What an optimal T2′ certificate looks like

Example 1: diphosphane, in 6-31G

Diphosphane (H₄P₂, SMILES PP, with its heavy atoms numbered from the left). Its nuclei are fixed at these points, in Å:
P1 −1.069 0.13 0
P2 1.069 −0.13 0
H3 −1.278 −0.816 1.003
H4 −1.278 −0.816 −1.003
H5 1.278 0.816 −1.003
H6 1.278 0.816 1.003
We keep 14 electrons in 24 localized RHF/6-31G orbitals, and freeze 20 core electrons. Filled in Hartree–Fock: 1 = sp(P1), 2 = σ(P1–P2), 3 = σ(P1–H3), 4 = σ(P1–H4), 5 = sp(P2), 6 = σ(P2–H5), 7 = σ(P2–H6). Empty: 8 = σ*(P1–P2), 9 = σ*(P1–H3), 10 = σ*(P1–H4), 11 = σ*(P2–H5), 12 = σ*(P2–H6). Outer (empty, and beyond the valence shells): 13–16 = s, px, py, pz on P1; 17–20 = s, px, py, pz on P2; 21 = s on H3; 22 = s on H4; 23 = s on H5; 24 = s on H6.

H is the Hamiltonian in these orbitals, defined by its integrals rounded to doubles, and E₀ is its lowest singlet energy, in this finite basis and not the continuum. Energies are in millihartree, measured from the Hartree–Fock energy, rounded to −683.64195 hartree. Hartree–Fock means the solution that our iterations reach, which need not be the lowest. Bounds are proved, rounding errors included, and other numbers are only computed. The bounds are rounded outwards, and the windows between them come from the printed numbers. A solve can stop short of its optimum, usually by under 0.1 millihartree, so two solves of the same program can differ slightly.

A lower bound L comes from a semidefinite program that writes H − L as a sum of squares, plus terms that vanish at this electron number and spin. The P, Q and G conditions supply the squares O†O in which O is a sum of terms a_p a_q (P), of terms a†_p a†_q (Q), or of terms a†_p a_q and a constant (G). The T2′ condition supplies (C + u)†(C + u) + (C + v)(C + v)†, whose three-body parts cancel. Here C is a sum of cubic terms a†_p a_q a_r, and u and v are sums of single annihilators. We use the doublet part of T2′, in which C has spin ½ and is a sum of terms E_pq a_r, where E_pq = a†_p↑ a_q↑ + a†_p↓ a_q↓. The dual program minimizes the energy over one- and two-electron density matrices that give the vanishing terms a zero mean and no allowed square a negative one. No real state need have these relaxed density matrices. A square's mean is a quadratic form in its coefficients, so each condition says that this form's matrix has no negative eigenvalue. To write it, we normal-order the terms with respect to Hartree–Fock, and count distinct products of spin-orbital operators as orthonormal.

An upper bound comes from a trial state, for which we try two or more choices of orbitals and starting point, suggested by a rough solve with T2′, and keep the most promising. Apart from the bound, we compute the state's second-order perturbation correction, from a random sample of its terms if there are too many to sum. After the rough solve, each solve starts near the trial state's density matrices or from an earlier solution, so a relaxed value that hardly affects the lower bound can stay too close to the trial state's.

A selected-CI trial state of about 1 million determinants in localized orbitals gives E₀ ≤ −150.0, and second-order perturbation theory would lower its energy by 0.70. P, Q and G give E₀ ≥ −199.2, so the window between the bounds is 49.2 wide. Adding T2′ gives E₀ ≥ −151.9, a window of 1.9.

Where the energy is. The pair energy of two occupied orbitals is the mean of the terms of H that move an electron from each into the empty orbitals.
pair (a selection) | in the trial state | relaxed, with P, Q and G | relaxed, with T2′ too
1,2: sp(P1), σ(P1–P2) | −4.7 | −6.7 | −4.8
1,3: sp(P1), σ(P1–H3) | −4.1 | −5.9 | −4.2
1,5: sp(P1), sp(P2) | −0.7 | −1.1 | −0.7
1,6: sp(P1), σ(P2–H5) | −0.5 | −0.8 | −0.5
2,2: σ(P1–P2), σ(P1–P2) | −10.0 | −12.9 | −10.1
2,3: σ(P1–P2), σ(P1–H3) | −3.5 | −5.3 | −3.6
4,7: σ(P1–H4), σ(P2–H6) | −0.4 | −0.7 | −0.5
5,5: sp(P2), sp(P2) | −9.1 | −13.6 | −9.3
6,6: σ(P2–H5), σ(P2–H5) | −17.1 | −20.2 | −17.2
6,7: σ(P2–H5), σ(P2–H6) | −3.1 | −4.7 | −3.1

Where the slack is. The certificate isn't unique, since a conserved quantity such as N̂ times an annihilator can be moved between C and u and v. We move all of those out of C, which makes its coefficients traceless. A block's weight is the sum of its squared coefficients, its rank counts its orthogonal squares that weigh over 1 millihartree, and its slack is the mean of its squares in the trial state. The slacks add up to the window, apart from rounding. A spin multiplet of squares counts once in the rank, and in full in the weight. With T2′, the ranks can depend on how many squares our solver starts with, and need not be what the optimum requires. With P, Q and G alone:
block | rank | weight | slack
singlet P | 148 | 11000 | 5.12
triplet P | 104 | 13000 | 3.40
singlet Q | 18 | 1600 | 4.12
triplet Q | 2 | 380 | 1.09
singlet G | 125 | 17000 | 25.38
triplet G | 78 | 11000 | 9.96
With T2′:
block | rank | weight | slack
singlet P | 69 | 4600 | 0.04
triplet P | 48 | 2700 | 0.01
singlet Q | 2 | 210 | 0.04
triplet Q | 0 | under 1 | 0.00
singlet G | 14 | 990 | 0.18
triplet G | 13 | 390 | 0.01
T2′ | 24 | 24000 | 1.52

Dressed annihilators. The Hartree–Fock state is annihilated by a_s if s is empty and by a†_s if s is filled. So call a_s the leading term of s, in u if s is empty and in v if it is filled. Let Z be the Gram matrix of the T2′ squares' coefficients, shared equally between the two spins, and let W be its block on the leading terms. Column s of Z W⁻¹ defines a square τ_s with the coefficient 1 on the leading term of s and 0 on the other leading terms. With no repulsion, W could be f − μ on the empty orbitals and μ − f on the filled ones, for the Fock matrix f and a Fermi level μ. The table compares them, for the valence orbitals and one outer orbital of each type. It then gives, in thousandths, the trial state's mean of the leading term's square alone (n_s or 1 − n_s, for one spin), its mean of τ_s, and the mean of τ_s at the relaxed density matrices of P, Q and G, where a negative value is a violation. We start the solver with each W_ss near |f_ss − μ|. We stop it once the bound has settled, so a W_ss that hardly affects the bound can still be well off its optimal value.
orbital (a selection) | f_ss | W_ss | leading term alone | τ_s | τ_s, relaxed
1 sp(P1) | −486 | 237 | 14.8 | 0.32 | −5.8
2 σ(P1–P2) | −610 | 355 | 17.8 | 0.25 | −8.8
3 σ(P1–H3) | −632 | 379 | 15.8 | 0.16 | −6.6
4 σ(P1–H4) | −632 | 379 | 15.8 | 0.16 | −6.6
5 sp(P2) | −486 | 237 | 14.8 | 0.32 | −5.8
6 σ(P2–H5) | −632 | 379 | 15.8 | 0.16 | −6.6
7 σ(P2–H6) | −632 | 379 | 15.8 | 0.16 | −6.6
8 σ*(P1–P2) | 201 | 129 | 20.8 | 0.34 | −11.4
9 σ*(P1–H3) | 375 | 284 | 16.1 | 0.17 | −6.1
10 σ*(P1–H4) | 375 | 284 | 16.1 | 0.17 | −6.2
11 σ*(P2–H5) | 375 | 284 | 16.1 | 0.17 | −6.1
12 σ*(P2–H6) | 375 | 284 | 16.1 | 0.17 | −6.2
13 outer s(P1) | 644 | 566 | 2.4 | 0.04 | −0.4
14 outer px(P1) | 465 | 408 | 2.1 | 0.05 | −0.5
21 outer s(H3) | 989 | 856 | 1.3 | 0.02 | 0.0

Off the diagonal:
orbitals (a selection) | f_st | W_st
2,5 (occupied) | −115 | 99
5,7 (occupied) | −109 | 99
3,4 (occupied) | −93 | 82
2,3 (occupied) | −92 | 79
9,21 (empty) | 326 | 276
8,14 (empty) | −107 | −81
9,16 (empty) | −102 | −78
20,24 (empty) | −70 | −64

Double excitations. If the state has the amplitude t on the excitation i↑ j↓ → a↑ b↓, then to first order τ_a needs the term −t E_bj a_i and τ_i the term t E_jb a_a, in order to vanish on it. First-order perturbation theory with the diagonal of f gives t = −(ai|bj)/Δ, where Δ = f_aa + f_bb − f_ii − f_jj. The trial state's counterpart is ⟨a†_a↑ a†_b↓ a_j↓ a_i↑⟩.
i,j → a,b (a selection) | (ai|bj) | Δ | first-order t | trial state | coefficient in τ_a | in τ_i
1,1 → 13,13: sp(P1), sp(P1) → outer s(P1), outer s(P1) | 33 | 2260 | −0.015 | −0.019 | 0.019 | −0.011
1,1 → 15,15: sp(P1), sp(P1) → outer py(P1), outer py(P1) | 38 | 1896 | −0.020 | −0.027 | 0.026 | −0.018
1,2 → 8,8: sp(P1), σ(P1–P2) → σ*(P1–P2), σ*(P1–P2) | −6 | 1498 | 0.004 | 0.022 | −0.022 | 0.021
2,1 → 8,15: σ(P1–P2), sp(P1) → σ*(P1–P2), outer py(P1) | −22 | 1759 | 0.013 | 0.017 | −0.017 | 0.018
2,2 → 8,8: σ(P1–P2), σ(P1–P2) → σ*(P1–P2), σ*(P1–P2) | 93 | 1622 | −0.057 | −0.086 | 0.082 | −0.085
2,7 → 8,12: σ(P1–P2), σ(P2–H6) → σ*(P1–P2), σ*(P2–H6) | −23 | 1818 | 0.013 | 0.015 | −0.015 | 0.016
3,4 → 9,10: σ(P1–H3), σ(P1–H4) → σ*(P1–H3), σ*(P1–H4) | 18 | 2014 | −0.009 | −0.012 | 0.010 | −0.011
4,4 → 22,22: σ(P1–H4), σ(P1–H4) → outer s(H4), outer s(H4) | 74 | 3242 | −0.023 | −0.024 | 0.023 | −0.016
5,5 → 8,8: sp(P2), sp(P2) → σ*(P1–P2), σ*(P1–P2) | 35 | 1374 | −0.025 | −0.035 | 0.034 | −0.045
5,5 → 11,11: sp(P2), sp(P2) → σ*(P2–H5), σ*(P2–H5) | 40 | 1722 | −0.023 | −0.034 | 0.035 | −0.043
5,5 → 11,12: sp(P2), sp(P2) → σ*(P2–H5), σ*(P2–H6) | −15 | 1722 | 0.009 | 0.016 | −0.016 | 0.019
5,5 → 17,19: sp(P2), sp(P2) → outer s(P2), outer py(P2) | −28 | 2078 | 0.013 | 0.019 | −0.021 | 0.011
5,7 → 12,12: sp(P2), σ(P2–H6) → σ*(P2–H6), σ*(P2–H6) | −13 | 1868 | 0.007 | 0.022 | −0.021 | 0.020
7,7 → 12,12: σ(P2–H6), σ(P2–H6) → σ*(P2–H6), σ*(P2–H6) | 134 | 2014 | −0.067 | −0.097 | 0.084 | −0.092

Other terms. These are the largest coefficients of E_pq a_r in some of the τ_s. Before each we give the integral (sr|pq), to which its product with a†_s contributes.

τ_5, led by sp(P2):
p,q,r | (sr|pq) | coefficient
5,5,5: sp(P2), sp(P2), sp(P2) | 517 | −0.15
19,19,5: outer py(P2), outer py(P2), sp(P2) | 329 | −0.14
17,19,5: outer s(P2), outer py(P2), sp(P2) | −65 | 0.10
19,17,5: outer py(P2), outer s(P2), sp(P2) | −65 | 0.10
17,17,5: outer s(P2), outer s(P2), sp(P2) | 319 | −0.09
18,18,5: outer px(P2), outer px(P2), sp(P2) | 318 | −0.09
20,20,5: outer pz(P2), outer pz(P2), sp(P2) | 312 | −0.09
23,23,11: outer s(H5), outer s(H5), σ*(P2–H5) | 42 | −0.08

τ_6, led by σ(P2–H5):
p,q,r | (sr|pq) | coefficient
23,23,6: outer s(H5), outer s(H5), σ(P2–H5) | 484 | −0.21
23,23,11: outer s(H5), outer s(H5), σ*(P2–H5) | −148 | 0.19
23,11,23: outer s(H5), σ*(P2–H5), outer s(H5) | −77 | 0.13
11,23,6: σ*(P2–H5), outer s(H5), σ(P2–H5) | 118 | −0.11
11,11,6: σ*(P2–H5), σ*(P2–H5), σ(P2–H5) | 516 | −0.10
23,11,11: outer s(H5), σ*(P2–H5), σ*(P2–H5) | −61 | 0.09
6,11,11: σ(P2–H5), σ*(P2–H5), σ*(P2–H5) | 134 | −0.09
6,6,11: σ(P2–H5), σ(P2–H5), σ*(P2–H5) | −75 | 0.09

τ_11, led by σ*(P2–H5):
p,q,r | (sr|pq) | coefficient
6,6,11: σ(P2–H5), σ(P2–H5), σ*(P2–H5) | 516 | 0.13
23,23,11: outer s(H5), outer s(H5), σ*(P2–H5) | 452 | 0.11
23,23,6: outer s(H5), outer s(H5), σ(P2–H5) | −148 | −0.10
23,11,11: outer s(H5), σ*(P2–H5), σ*(P2–H5) | 107 | 0.09
6,6,5: σ(P2–H5), σ(P2–H5), sp(P2) | 54 | 0.09
11,6,6: σ*(P2–H5), σ(P2–H5), σ(P2–H5) | 134 | 0.08
23,23,5: outer s(H5), outer s(H5), sp(P2) | 42 | 0.08
6,6,6: σ(P2–H5), σ(P2–H5), σ(P2–H5) | −75 | −0.08

How the squares rebuild H. The term a†_s↑ a†_p↓ a_q↓ a_r↑ has the coefficient (sr|pq) in H. The T2′ squares supply it through products of a cubic term with a single operator from u or v, which can carry any of the four indices, and through products of two cubic terms. Up to rounding, the parts in each row add up to the integral.
integral (a selection) | value | single s | single r | single p | single q | two cubic terms | P | Q and G
(1,2|1,8) | 25 | 9 | −1 | 10 | 3 | 2 | 0 | 2
(2,5|2,5) | 22 | −4 | 4 | −4 | 4 | −3 | 0 | 24
(2,8|2,8) | 93 | 24 | 12 | 24 | 12 | 4 | 2 | 16
(5,6|5,6) | 19 | 2 | −6 | 2 | −6 | −4 | 0 | 30
(5,6|5,11) | 23 | 8 | −3 | 10 | 6 | 2 | 0 | 0
(5,6|17,20) | −16 | −8 | −3 | −1 | −1 | −2 | 0 | −1
(6,11|6,11) | 134 | 32 | 27 | 32 | 27 | −4 | 7 | 12
(6,23|11,23) | −77 | −12 | −28 | −1 | −25 | 3 | −13 | −1
(7,12|24,12) | −61 | −30 | −8 | −10 | −4 | 2 | −14 | 3
(10,22|10,22) | 87 | 1 | 16 | 1 | 16 | −2 | 56 | 0
(13,16|13,16) | 38 | 1 | 1 | 1 | 1 | 6 | 27 | 0

Example 2: diphosphane with its H3–P1–P2–H5 dihedral at 90°, in 6-31G

The definitions and methods carry over from above, with every symbol now referring to this example.

Diphosphane (H₄P₂, SMILES PP, with its heavy atoms numbered from the left), turned about its P1–P2 bond so that the dihedral H3–P1–P2–H5 is 90° (from 180°). Its nuclei are fixed at these points, in Å:
P1 −1.069 −0.126 −0.08
P2 1.069 0.126 −0.08
H3 −1.325 1.245 −0.107
H4 −1.159 −0.164 1.312
H5 1.159 0.164 1.312
H6 1.325 −1.245 −0.107
We keep 14 electrons in 24 delocalized RHF/6-31G orbitals, and freeze 20 core electrons. They are named by their main parts. Filled in Hartree–Fock: 1 = sp(P1) + σ(P1–P2) + σ(P1–H3) + σ(P1–H4) + sp(P2) + σ(P2–H5) + σ(P2–H6), 2 = sp(P1) + σ(P1–H3) + σ(P1–H4) − sp(P2) − σ(P2–H5) − σ(P2–H6), 3 = σ(P1–P2) + σ(P1–H3) − σ(P1–H4) − σ(P2–H5) + σ(P2–H6), 4 = sp(P1) − σ(P1–H3) + σ(P1–H4) − sp(P2) − σ(P2–H5) + σ(P2–H6), 5 = σ(P1–P2) − σ(P1–H3) − σ(P2–H6), 6 = sp(P1) − σ(P1–H4) − sp(P2) + σ(P2–H5), 7 = sp(P1) − σ(P1–P2) + sp(P2). Empty: 8 = σ*(P1–P2), 9 = σ*(P1–H3) − σ*(P1–H4) − σ*(P2–H5) + σ*(P2–H6), 10 = σ*(P1–H3) − σ*(P1–H4) + σ*(P2–H5) − σ*(P2–H6), 11 = σ*(P1–H3) + σ*(P1–H4) + σ*(P2–H5) + σ*(P2–H6), 12 = σ*(P1–H3) + σ*(P1–H4) − σ*(P2–H5) − σ*(P2–H6). Outer (empty, and beyond the valence shells): 13–16 = s, px, py, pz on P1; 17–20 = s, px, py, pz on P2; 21 = s on H3; 22 = s on H4; 23 = s on H5; 24 = s on H6.

Energies are in millihartree, measured from the Hartree–Fock energy, rounded to −683.64015 hartree.

A selected-CI trial state of about 500,000 determinants in localized orbitals gives E₀ ≤ −149.2, and second-order perturbation theory would lower its energy by 0.92. P, Q and G give E₀ ≥ −198.6, so the window between the bounds is 49.4 wide. Adding T2′ gives E₀ ≥ −151.4, a window of 2.2.

Where the energy is.
pair (a selection) | in the trial state | relaxed, with P, Q and G | relaxed, with T2′ too
2,5 | −5.7 | −8.5 | −5.8
3,3 | −7.1 | −8.6 | −7.1
3,4 | −8.8 | −10.4 | −8.9
3,6 | −9.2 | −11.0 | −9.4
4,5 | −9.7 | −12.3 | −9.9
5,5 | −8.3 | −10.2 | −8.5
5,7 | −7.3 | −9.2 | −7.5
6,6 | −5.8 | −7.4 | −6.0
6,7 | −5.5 | −7.5 | −5.7
7,7 | −6.7 | −8.6 | −6.9

Where the slack is. With P, Q and G alone:
block | rank | weight | slack
singlet P | 150 | 11000 | 5.19
triplet P | 102 | 14000 | 3.66
singlet Q | 18 | 1600 | 4.18
triplet Q | 2 | 370 | 1.01
singlet G | 126 | 17000 | 25.50
triplet G | 77 | 11000 | 9.78
With T2′:
block | rank | weight | slack
singlet P | 68 | 4600 | 0.05
triplet P | 51 | 2600 | 0.01
singlet Q | 2 | 210 | 0.04
triplet Q | 0 | under 1 | 0.00
singlet G | 15 | 990 | 0.22
triplet G | 13 | 400 | 0.01
T2′ | 25 | 24000 | 1.82

Dressed annihilators.
orbital (a selection) | f_ss | W_ss | leading term alone | τ_s | τ_s, relaxed
1 | −961 | 658 | 6.7 | 0.12 | −5.2
2 | −806 | 525 | 10.0 | 0.16 | −7.1
3 | −559 | 308 | 17.2 | 0.20 | −8.5
4 | −546 | 297 | 17.2 | 0.21 | −8.3
5 | −480 | 240 | 20.4 | 0.29 | −10.0
6 | −401 | 156 | 17.8 | 0.37 | −4.8
7 | −364 | 128 | 19.1 | 0.42 | −3.7
8 | 192 | 127 | 20.8 | 0.38 | −12.0
9 | 288 | 210 | 18.4 | 0.26 | −6.4
10 | 342 | 260 | 17.9 | 0.22 | −7.7
11 | 394 | 306 | 13.7 | 0.17 | −5.2
12 | 484 | 384 | 12.6 | 0.12 | −5.2
13 | 648 | 575 | 2.3 | 0.05 | −0.4
14 | 466 | 415 | 2.1 | 0.06 | −0.5
21 | 989 | 864 | 1.3 | 0.03 | 0.0

Off the diagonal:
orbitals (a selection) | f_st | W_st
11,21 (empty) | 216 | 185
12,22 (empty) | 206 | 176
9,23 (empty) | −194 | −167
10,21 (empty) | 177 | 149

Double excitations.
i,j → a,b (a selection) | (ai|bj) | Δ | first-order t | trial state | coefficient in τ_a | in τ_i
3,3 → 9,9 | 59 | 1694 | −0.035 | −0.048 | 0.042 | −0.049
3,3 → 12,12 | 36 | 2086 | −0.017 | −0.023 | 0.021 | −0.021
3,4 → 9,10 | −34 | 1735 | 0.020 | 0.027 | −0.024 | 0.026
3,6 → 12,9 | −25 | 1732 | 0.014 | 0.023 | −0.020 | 0.021
4,3 → 9,10 | −31 | 1735 | 0.018 | 0.025 | −0.022 | 0.024
4,4 → 9,9 | 38 | 1668 | −0.023 | −0.032 | 0.028 | −0.032
4,4 → 10,10 | 45 | 1776 | −0.025 | −0.035 | 0.031 | −0.034
4,4 → 11,11 | 39 | 1880 | −0.021 | −0.028 | 0.025 | −0.027
4,5 → 11,10 | 35 | 1762 | −0.020 | −0.029 | 0.027 | −0.029
5,4 → 11,10 | 31 | 1762 | −0.018 | −0.025 | 0.022 | −0.024
5,5 → 8,8 | 53 | 1344 | −0.039 | −0.050 | 0.050 | −0.050
5,5 → 10,10 | 42 | 1644 | −0.026 | −0.034 | 0.034 | −0.035
5,5 → 11,11 | 37 | 1748 | −0.021 | −0.028 | 0.027 | −0.026
5,7 → 8,8 | −32 | 1228 | 0.026 | 0.039 | −0.037 | 0.036
6,3 → 10,9 | 29 | 1590 | −0.018 | −0.026 | 0.025 | −0.029
6,3 → 12,9 | −34 | 1732 | 0.020 | 0.029 | −0.026 | 0.030
6,6 → 8,8 | 23 | 1186 | −0.019 | −0.023 | 0.023 | −0.030
6,6 → 9,9 | 35 | 1378 | −0.025 | −0.040 | 0.038 | −0.044
6,6 → 10,10 | 28 | 1486 | −0.019 | −0.027 | 0.027 | −0.030
6,6 → 12,12 | 27 | 1770 | −0.015 | −0.020 | 0.019 | −0.020
7,7 → 8,8 | 49 | 1112 | −0.044 | −0.068 | 0.064 | −0.075

Other terms.

τ_5:
p,q,r | (sr|pq) | coefficient
21,21,10 | 76 | −0.11
24,24,10 | −76 | 0.11
18,18,8 | −44 | 0.09
14,14,8 | 44 | −0.09
24,24,4 | −79 | 0.08
21,21,4 | 79 | −0.08
7,6,8 | 45 | −0.08
2,1,8 | 48 | −0.08

τ_8:
p,q,r | (sr|pq) | coefficient
1,2,7 | −54 | −0.14
18,18,7 | 48 | 0.13
14,14,7 | −48 | −0.13
6,7,7 | −45 | −0.12
2,1,7 | −54 | −0.12
12,11,7 | −46 | −0.11
11,12,7 | −46 | −0.11
24,24,7 | 35 | 0.11

τ_9:
p,q,r | (sr|pq) | coefficient
22,22,6 | −53 | −0.08
23,23,6 | 53 | 0.08
23,23,3 | −72 | −0.08
22,22,3 | −72 | −0.08
22,22,10 | 71 | 0.07
23,23,10 | −71 | −0.07
2,3,6 | 34 | 0.06
1,4,6 | −27 | −0.06

τ_10:
p,q,r | (sr|pq) | coefficient
21,21,5 | 76 | 0.08
24,24,5 | −76 | −0.08
4,3,9 | −71 | −0.05
24,24,11 | −98 | −0.05
21,21,11 | 98 | 0.05
2,1,9 | 78 | 0.05
24,24,9 | −63 | −0.05
21,21,9 | 63 | 0.05

How the squares rebuild H.
integral (a selection) | value | single s | single r | single p | single q | two cubic terms | P | Q and G
(1,2|1,2) | 104 | 16 | 7 | 16 | 7 | 25 | 0 | 33
(1,2|5,8) | 48 | 10 | 0 | 16 | 9 | 8 | 0 | 6
(1,2|9,10) | 78 | 16 | 10 | 7 | 12 | 30 | 0 | 4
(1,2|11,12) | 93 | 20 | 12 | 10 | 16 | 32 | 0 | 3
(3,9|3,9) | 59 | 15 | 9 | 15 | 9 | 0 | 3 | 8
(6,7|6,7) | 84 | 15 | 11 | 15 | 11 | 16 | 1 | 18
(7,8|7,8) | 49 | 10 | 8 | 10 | 8 | 5 | 2 | 7
(7,8|11,12) | −46 | −14 | −13 | 0 | −5 | −10 | 0 | −4
(9,10|9,10) | 80 | 8 | 10 | 8 | 10 | 26 | 14 | 4
(11,12|11,12) | 99 | 9 | 11 | 9 | 11 | 32 | 24 | 3

Example 3: diphosphane with its H3–P1–P2–H5 dihedral at 30°, in 6-31G*

The definitions and methods carry over from above, with every symbol now referring to this example.

Diphosphane (H₄P₂, SMILES PP, with its heavy atoms numbered from the left), turned about its P1–P2 bond so that the dihedral H3–P1–P2–H5 is 30° (from 180°). Its nuclei are fixed at these points, in Å:
P1 −1.069 −0.126 −0.11
P2 1.069 0.126 −0.11
H3 −1.305 1.074 0.563
H4 −1.078 −0.851 1.082
H5 1.078 0.851 1.082
H6 1.305 −1.074 0.563
We keep 14 electrons in 34 delocalized RHF/6-31G* orbitals, and freeze 20 core electrons. They are named by their main parts. Filled in Hartree–Fock: 1 = sp(P1) + σ(P1–P2) + σ(P1–H3) + σ(P1–H4) + sp(P2) + σ(P2–H5) + σ(P2–H6), 2 = sp(P1) + σ(P1–H3) + σ(P1–H4) − sp(P2) − σ(P2–H5) − σ(P2–H6), 3 = σ(P1–H3) − σ(P1–H4) + σ(P2–H5) − σ(P2–H6), 4 = sp(P1) + σ(P1–P2) − σ(P1–H4) + sp(P2) − σ(P2–H5), 5 = σ(P1–P2) − σ(P1–H3) − σ(P2–H6), 6 = sp(P1) − σ(P1–P2) + sp(P2), 7 = sp(P1) − σ(P1–H4) − sp(P2) + σ(P2–H5). Empty: 8 = σ*(P1–P2), 9 = σ*(P1–H3) − σ*(P1–H4) + σ*(P2–H5) − σ*(P2–H6), 10 = σ*(P1–H3) − σ*(P1–H4) − σ*(P2–H5) + σ*(P2–H6), 11 = σ*(P1–H3) + σ*(P1–H4) + σ*(P2–H5) + σ*(P2–H6), 12 = σ*(P1–P2) + σ*(P1–H3) + σ*(P1–H4) − σ*(P2–H5) − σ*(P2–H6). Outer (empty, and beyond the valence shells): 13–21 = s, px, py, pz, dxy, dyz, dz², dxz, dx²−y² on P1; 22–30 = s, px, py, pz, dxy, dyz, dz², dxz, dx²−y² on P2; 31 = s on H3; 32 = s on H4; 33 = s on H5; 34 = s on H6.

Energies are in millihartree, measured from the Hartree–Fock energy, rounded to −683.73817 hartree.

A selected-CI trial state of about 1 million determinants in localized orbitals gives E₀ ≤ −244.1, and second-order perturbation theory would lower its energy by 6.5. P, Q and G give E₀ ≥ −334.1, so the window between the bounds is 90.0 wide. Adding T2′ gives E₀ ≥ −253.9, a window of 9.8.

Where the energy is.
pair (a selection) | in the trial state | relaxed, with P, Q and G | relaxed, with T2′ too
1,2 | −7.2 | −12.5 | −7.5
2,6 | −8.7 | −14.1 | −9.5
3,4 | −9.7 | −12.8 | −10.3
3,5 | −12.5 | −16.5 | −13.1
4,7 | −12.5 | −16.7 | −13.3
5,5 | −9.3 | −12.1 | −9.8
5,6 | −8.9 | −12.0 | −9.7
6,6 | −11.6 | −15.0 | −12.3
6,7 | −15.7 | −19.2 | −16.7
7,7 | −9.8 | −12.3 | −10.3

Where the slack is. With P, Q and G alone:
block | rank | weight | slack
singlet P | 371 | 25000 | 14.24
triplet P | 291 | 43000 | 12.42
singlet Q | 16 | 1200 | 4.60
triplet Q | 0 | under 1 | 0.00
singlet G | 184 | 31000 | 43.17
triplet G | 112 | 16000 | 15.45
With T2′:
block | rank | weight | slack
singlet P | 131 | 9400 | 0.24
triplet P | 82 | 5600 | 0.03
singlet Q | 2 | 60 | 0.03
triplet Q | 0 | under 1 | 0.00
singlet G | 16 | 2100 | 1.05
triplet G | 2 | 4.8 | 0.00
T2′ | 34 | 43000 | 8.32

Dressed annihilators.
orbital (a selection) | f_ss | W_ss | leading term alone | τ_s | τ_s, relaxed
1 | −929 | 646 | 11.3 | 0.49 | −11.1
2 | −779 | 523 | 14.3 | 0.62 | −11.3
3 | −568 | 341 | 19.1 | 0.79 | −12.1
4 | −525 | 297 | 21.5 | 0.89 | −13.7
5 | −493 | 271 | 22.0 | 0.93 | −11.2
6 | −382 | 175 | 27.9 | 1.24 | −8.2
7 | −369 | 162 | 27.7 | 1.15 | 8.0
8 | 226 | 103 | 20.9 | 1.04 | −9.1
9 | 299 | 175 | 19.5 | 0.79 | −5.6
10 | 377 | 243 | 17.3 | 0.57 | −6.1
11 | 399 | 259 | 14.7 | 0.49 | −4.0
12 | 532 | 373 | 11.5 | 0.31 | −3.7
13 | 668 | 547 | 1.9 | 0.13 | −0.4
14 | 487 | 385 | 2.1 | 0.18 | −0.2
17 | 944 | 756 | 3.6 | 0.21 | −2.5
31 | 1001 | 844 | 1.4 | 0.08 | 0.0

Off the diagonal:
orbitals (a selection) | f_st | W_st
11,34 (empty) | 226 | 191
10,33 (empty) | −211 | −178
12,33 (empty) | −194 | −165
12,34 (empty) | −175 | −149

Double excitations.
i,j → a,b (a selection) | (ai|bj) | Δ | first-order t | trial state | coefficient in τ_a | in τ_i
3,3 → 9,9 | 45 | 1734 | −0.026 | −0.034 | 0.032 | −0.034
3,3 → 10,10 | 34 | 1890 | −0.018 | −0.024 | 0.022 | −0.023
3,3 → 11,11 | 37 | 1934 | −0.019 | −0.025 | 0.025 | −0.025
3,5 → 9,11 | −30 | 1759 | 0.017 | 0.023 | −0.023 | 0.021
4,4 → 8,8 | 28 | 1502 | −0.019 | −0.021 | 0.023 | −0.024
4,4 → 9,9 | 33 | 1648 | −0.020 | −0.028 | 0.028 | −0.030
4,4 → 10,10 | 49 | 1804 | −0.027 | −0.038 | 0.037 | −0.036
4,7 → 10,9 | 25 | 1570 | −0.016 | −0.026 | 0.026 | −0.025
5,3 → 9,11 | −30 | 1759 | 0.017 | 0.024 | −0.024 | 0.023
5,5 → 9,9 | 40 | 1584 | −0.025 | −0.035 | 0.036 | −0.036
5,5 → 11,11 | 47 | 1784 | −0.026 | −0.036 | 0.036 | −0.033
6,6 → 8,8 | 53 | 1216 | −0.044 | −0.067 | 0.070 | −0.071
7,4 → 10,9 | 27 | 1570 | −0.017 | −0.027 | 0.027 | −0.028
7,7 → 8,8 | 23 | 1190 | −0.019 | −0.027 | 0.028 | −0.033
7,7 → 9,9 | 27 | 1336 | −0.020 | −0.035 | 0.039 | −0.038
7,7 → 10,10 | 34 | 1492 | −0.023 | −0.037 | 0.040 | −0.037

Other terms.

τ_4:
p,q,r | (sr|pq) | coefficient
33,33,10 | −65 | 0.09
32,32,10 | −65 | 0.09
33,33,3 | −79 | 0.07
32,32,3 | 79 | −0.07
33,33,7 | −66 | 0.07
32,32,7 | 66 | −0.07
33,10,33 | −29 | 0.06
32,10,32 | −29 | 0.06

τ_5:
p,q,r | (sr|pq) | coefficient
34,34,3 | 101 | −0.10
31,31,3 | −101 | 0.10
34,34,9 | −67 | 0.09
31,31,9 | 67 | −0.09
31,31,5 | 298 | −0.09
34,34,5 | 298 | −0.09
34,34,11 | 60 | −0.09
31,31,11 | 60 | −0.09

How the squares rebuild H.
integral (a selection) | value | single s | single r | single p | single q | two cubic terms | P | Q and G
(1,2|1,2) | 101 | 19 | 8 | 19 | 8 | 29 | 0 | 18
(1,2|6,8) | −57 | −13 | 0 | −13 | −9 | −14 | 0 | −6
(1,2|11,12) | 91 | 22 | 14 | 5 | 11 | 33 | 0 | 5
(3,5|3,5) | 94 | 16 | 12 | 16 | 12 | 28 | 1 | 9
(3,5|11,12) | −89 | −20 | −14 | −7 | −12 | −32 | 0 | −4
(4,10|4,10) | 49 | 11 | 9 | 11 | 9 | 1 | 4 | 4
(6,8|6,8) | 53 | 13 | 6 | 13 | 6 | 6 | 4 | 5
(6,8|11,12) | −49 | −14 | −8 | 0 | −6 | −15 | 0 | −5
(9,10|9,10) | 90 | 7 | 12 | 7 | 12 | 34 | 16 | 3
(11,12|11,12) | 104 | 6 | 11 | 6 | 11 | 38 | 28 | 4